Delsarte–Yudin and Cohn–Woo three-point bounds for 45 particles on the sphere S⁴ with the long-range repulsion −r^(3/2)

N = 45 classical particles lie on the unit sphere in ℝ⁵, and r is the chord between two. The energy E sums −r^(3/2) over all 990 pairs, and E₀ is its minimum.

Bounds are rounded outwards (lower ones down, upper ones up). The percentages that pairs and triples leave or close come from the printed bounds, and shares of the slack are rounded so that they add up.

With t = x·y = 1 − r²/2, a pair has f(t) = −(2 − 2t)^(3/4). The zonal polynomials of S⁴ are P₁ = t, P₂ = (5t² − 1)/4, P₃ = (7t³ − 3t)/4, P₄ = (21t⁴ − 14t² + 1)/8, P₅ = (33t⁵ − 30t³ + 5t)/8, P₆ = (429t⁶ − 495t⁴ + 135t² − 5)/64, … By the addition theorem, each structure factor S_k = 1 + (2/45) Σ_pairs P_k(t) is a sum of squares. For h = Σ c_k P_k,
E = 1012.5 c₀ − 22.5 h(1) + Σ_pairs (f − h) + 22.5 Σ_(k≥1) c_k S_k,
so E₀ ≥ 1012.5 c₀ − 22.5 h(1) if h ≤ f and c₁, c₂, … ≥ 0.

Where should h touch f? The uniform moments are ⟨t^j⟩ = 0, 1/5, 0, 3/35, 0, 1/21, … If S₁ to S_m vanished, a particle's 44 partners would have Σ t^j = 45⟨t^j⟩ − 1 = −1, 8, −1, 20/7, −1, 8/7, … up to j = m. Rule m, the Gauss or Radau quadrature for these sums, puts w partners at each root t of a polynomial. As f's derivatives are nonnegative, its Hermite interpolant there is an h ≤ f. Each has c_k ≥ 0, and proves E₀ ≥ 22.5 Σ w f. The last column is the rule's own 1 + Σ w P_(m+1)(t), which no real configuration can make negative. All entries are calculated from the unrounded t and w.
m | polynomial | t (w) | f(t) | lower bound | S_(m+1)
1 | 44t + 1 | −0.023 (44) | −1.710 | −1693.3 | −10
2 | (t + 1)(43t − 7) | −1 (7.02), 0.163 (36.98) | −2.828, −1.472 | −1671.51 | −10
3 | 39t² + 4t − 7 | −0.478 (20.53), 0.375 (23.47) | −2.254, −1.182 | −1665.26 | −3.5
4 | (t + 1)(49t² − 6t − 7) | −1 (1.88), −0.322 (23.29), 0.444 (18.84) | −2.828, −2.073, −1.083 | −1664.453 | −2.6
5 | 35t³ + 14t² − 11t − 2 | −0.725 (7.12), −0.162 (21.26), 0.487 (15.62) | −2.531, −1.882, −1.020 | −1664.2334 | 0.66
At m = 6 the rule needs w = −1.5 at t = −1. Rule 5 has S₇ = 3.9, S₈ = 1.3, S₉ = −1.2, S₁₀ = 1.1, S₁₁ = 1.4. Imposing S_k ≥ 0 up to k = 20 gives −1664.2190.

For an explicit h of degree 5, round the nodes to −0.7, −0.7, −0.2, −0.2, 0.5, 0.5 (doubled where h is tangent). Calculated unrounded and shown to 7 decimals, f's divided differences are
order 0: −2.5038551, −2.5038551, −1.9282282, −1.9282282, −1, −1
order 1: 1.1046419, 1.1512537, 1.2051426, 1.3260403, 1.5
order 2: 0.0932236, 0.1077778, 0.172711, 0.2485139
order 3: 0.0291084, 0.054111, 0.1082899
order 4: 0.0208355, 0.0451491
order 5: 0.0202613
h = −2.5038551 + 1.1046419(t + 0.7) + 0.0932236(t + 0.7)² + 0.0291084(t + 0.7)²(t + 0.2) + 0.0208355(t + 0.7)²(t + 0.2)² + 0.0202613(t + 0.7)²(t + 0.2)²(t − 0.5)
= −1.6818637 + 1.2606632t + 0.1565711t² + 0.0704619t³ + 0.0471752t⁴ + 0.0202613t⁵
= −1.6465059 + 1.2956853 P₁ + 0.150417 P₂ + 0.0507893 P₃ + 0.0179715 P₄ + 0.0049118 P₅.
Here f − h = (t + 0.7)²(t + 0.2)²(t − 0.5)² f⁽⁶⁾(ξ)/720 ≥ 0, h(1) = −0.126731 and E₀ ≥ −1664.236.

Could real particles follow rule 5? Call its shells A, B, C. The polynomials ℓ_a = Σ ℓ_ak P_k that are 1 on shell a and 0 on the others are 0.1777 − 0.4763 P₁ + 1.173 P₂, 0.4185 − 0.6519 P₁ − 2.1908 P₂, 0.4038 + 1.1282 P₁ + 1.0178 P₂. Sums of their products would be uniform averages, so a pair in shell c, at t, would carry 45 Σ ℓ_ak ℓ_bk P_k(t)/n_k − ℓ_a(1)δ_bc − ℓ_b(1)δ_ac triangles with the other sides a and b, where n_k = 1, 5, 14 counts harmonics. The table uses the unrounded t and ℓ, and takes each triangle on one of its sides.
ab on c | Gram determinant | count
AA on A | −1.338 | −0.009
AB on A | −0.247 | 0.385
AC on A | 0.224 | 5.745
BB on A | 0.384 | 11.386
BC on A | 0.326 | 9.488
CC on A | −0.343 | 0.388
BB on B | 0.913 | 8.761
BC on B | 0.736 | 7.684
CC on B | 0.423 | 4.759
CC on C | 0.52 | 7.968
The count is negative for AA on A. The count is positive, although a negative determinant forbids the triangle, for AB on A and CC on A.

For three distinct particles x, y, z let u = x·y, v = x·z, p = y·z − uv and q = (1 − u²)(1 − v²). The zonal polynomials of the azimuths about x become Q₀ = 1, Q₁ = p, Q₂ = (4p² − q)/3, Q₃ = 2p³ − pq, Q₄ = (16p⁴ − 12p²q + q²)/5, Q₅ = (16p⁵ − 16p³q + 3pq²)/3, … Averaged over triples, M_k[i, j] = 43⟨u^i v^j Q_k⟩ + ⟨u^(i+j) (1 − u²)^k⟩ is positive semidefinite, by the same addition theorem, and the Gram determinant requires q ≥ p². A semidefinite program adds this up to total degree D, and interval arithmetic verifies its bound.
D | moments | nearest shells t (w) with w > 0.06, uncertified | lower bound | seconds
10 | 66 | −0.77 (4.9), −0.41 (7.6), −0.09 (16.5), 0.49 (15) | no gain | 0.6
12 | 101 | −0.77 (5.1), −0.4 (7.9), −0.09 (16), 0.1 (0.1), 0.49 (15) | −1664.2189 | 2.2
14 | 146 | …, −0.43 (3.8), −0.31 (5.7), −0.07 (14.3), 0.35 (0.6), 0.5 (14.4) | −1664.2169 | 8.5
16 | 203 | …, −0.37 (8.1), −0.13 (10.4), 0.01 (5.5), 0.34 (0.6), 0.5 (14.2) | −1664.2129 | 8.7
At D = 16 the partners aren't all resolved into sharp shells. Each t is a group's mean, and the rms spread about the means is 0.03.

The best of 1000 numerical descents has, numerically, 23 kinds of site, with t from −0.893 to 0.632. Its verified energy gives −1664.2129 ≤ E₀ ≤ −1664.1827. Random positions average −1629.17, so the correlation energy (the amount that the upper bound saves) is 35.01. Pairs alone leave 0.10% of the correlation energy. Triples close 0% of that at D = 10, 0.3% at D = 12, 5.8% at D = 14 and 16.8% at D = 16, leaving 0.086%.

At D = 16 the gain over pairs (uncertified) falls to 92% without q ≥ p², 94% without M₀, 16% without M₁, 20% without M₂, 14% without M₃, 64% without M₄ and 41% without M₅. These tests don't cover the other constraints. S₁ to S₉ are 0, 0, 0, 0.0016, 0, 1.1, 3.2, 1.0, 0.14 in the relaxed optimum (where 0 means under 10⁻⁴) and 2.8×10⁻¹⁰, 2.1×10⁻⁶, 0.00052, 0.0045, 0.024, 1.5, 2.7, 0.72, 0.45 in the trial. On the trial, the certificate's slack comes from M₅ (27%), penalized triangles (23%), M₄ (14%), M₃ (13%), M₂ (13%) and smaller terms (10%). No pair's slack can exceed the gap, so interval bounds on it show that a ground state has every r ≥ 0.1.